Two-mode Rabi model with a Kerr term: fifth level of a sector

A doublet (σz = ±1, σ₊ = σ₋† = |↑⟩⟨↓|) couples to untruncated oscillators a and b. In units of a's quantum,
H = a†a + 0.5b†b + σz + 0.02a†²a² + 0.25(ab + a†b†)(σ₊ + σ₋).
Enclose the fifth-lowest eigenvalue E among the states that H connects to |0,1,↓⟩ (no quanta in a, one in b).

Bounds are rounded outwards (lower ones down, upper ones up). Gaps and percentage errors come from the printed numbers.

abσ₊ annihilates |0,1,↓⟩, and a†b†σ₊ and a†b†σ₋ alternately generate |0,1,↓⟩, |1,2,↑⟩, |2,3,↓⟩, |3,4,↑⟩, |4,5,↓⟩, …. In this chain d(n) = ⟨n|H|n⟩ and β(n) = ⟨n−1|H|n⟩², counting sites from 0.
|2j,2j+1,↓⟩: d(2j) = 2j + 0.5(2j+1) − 1 + 0.02(2j)(2j−1) = 0.08j² + 2.96j − 0.5, β(2j) = 0.0625(2j+1)(2j).
|2j+1,2j+2,↑⟩: d(2j+1) = (2j+1) + 0.5(2j+2) + 1 + 0.02(2j+1)(2j) = 0.08j² + 3.04j + 3, β(2j+1) = 0.0625(2j+2)(2j+1).
Thus d = −0.5, 3, 2.54, 6.12, 5.74, 9.4, 9.1, 12.84, … and β = 0, 0.125, 0.375, 0.75, 1.25, 1.875, 2.625, 3.5, ….

For any weight q > 0, a link can lower the energy by at most qψ(n)² + (β/q)ψ(n−1)², by a completed square. So H ≥ diag R, with R(n) = d(n) − q(n) − β(n+1)/q(n+1) and q(0) = 0. For the tail, q(2j) = 0.5(2j+1) and q(2j+1) = 0.5(2j+2) give, for n ≥ 1,
R(2j) = 0.08j² + 2.96j − 0.5 − 0.5(2j+1) − 0.125(2j+1) = 0.08j² + 1.71j − 1.125,
R(2j+1) = 0.08j² + 3.04j + 3 − 0.5(2j+2) − 0.125(2j+2) = 0.08j² + 1.79j + 1.75.
Beyond site 9, R(n) ≥ R(10) = 9.425 ≥ x = 6.755, so there the pivots of H − x, eliminated inwards by p(n) = d(n) − x − β(n+1)/p(n+1), are at least q(n). From q(10) = 5.5, rounding down:
p(9): 9.685 − 6.875/5.5 → 8.435
p(8): 5.865 − 5.625/8.435 → 5.198
p(7): 6.085 − 4.5/5.198 → 5.219
p(6): 2.345 − 3.5/5.219 → 1.674
p(5): 2.645 − 2.625/1.674 → 1.076
p(4): −1.015 − 1.875/1.076 → −2.758
p(3): −0.635 + 1.25/2.758 → −0.182
p(2): −4.215 + 0.75/0.182 → −0.095
p(1): −3.755 + 0.375/0.095 → 0.192
p(0): −7.255 − 0.125/0.192 → −7.907
With four negative pivots, Sylvester's law of inertia allows at most four levels below x, so E ≥ 6.755.

Cutting the chain after site 9 can only raise each level (Ritz). At x = 6.757, rounding up:
p(9): 9.683 → 9.683
p(8): 5.863 − 5.625/9.683 → 5.283
p(7): 6.083 − 4.5/5.283 → 5.232
p(6): 2.343 − 3.5/5.232 → 1.675
p(5): 2.643 − 2.625/1.675 → 1.076
p(4): −1.017 − 1.875/1.076 → −2.759
p(3): −0.637 + 1.25/2.759 → −0.183
p(2): −4.217 + 0.75/0.183 → −0.118
p(1): −3.757 + 0.375/0.118 → −0.579
p(0): −7.257 + 0.125/0.579 → −7.041
Five are negative, so E < 6.757.

Likewise, with more digits and enough sites to converge, for levels 1 to 6:
level | uncoupled | lower | upper
1 | −0.5 | −0.5367 | −0.5366
2 | 2.54 | 1.9881 | 1.9882
3 | 3 | 3.3548 | 3.3549
4 | 5.74 | 4.6264 | 4.6265
5 | 6.12 | 6.7556 | 6.7557
6 | 9.1 | 7.5916 | 7.5917
Levels 5 and 6 stay at least 0.835 apart.

Levels 4 to 6 have the mean spacing D ≈ 1.48. Each row is a separate certificate, whose pivots keep more digits than the worked ones.
last site kept | lower (pivots) | upper (chain cut there) | gap/D | time
4 | 4.72 (tail) | 7.17 | 1.7 | 4 ms
5 | 4.72 (tail) | 6.94 | 1.5 | 3 ms
7 | 6.752 | 6.769 | 0.011 | 3 ms
8 | 6.7539 | 6.7573 | 0.0023 | 4 ms
10 | 6.755611 | 6.755638 | 1.8e-5 | 5 ms
12 | 6.755626228 | 6.755626323 | 6.4e-8 | 4 ms
(tail): set by the least R further out.

The uncertified eigenvector's largest weights are 57% on |3,4,↑⟩, 15% on |5,6,↑⟩ and 14% on |6,7,↓⟩, with ⟨a†a⟩ ≈ 3.88, ⟨b†b⟩ ≈ 4.88 and ⟨σz⟩ ≈ 0.475. Second-order perturbation theory about site 3 gives 6.12 + 0.75/3.58 + 1.25/0.38 ≈ 9.619, which is too high by 193% of D.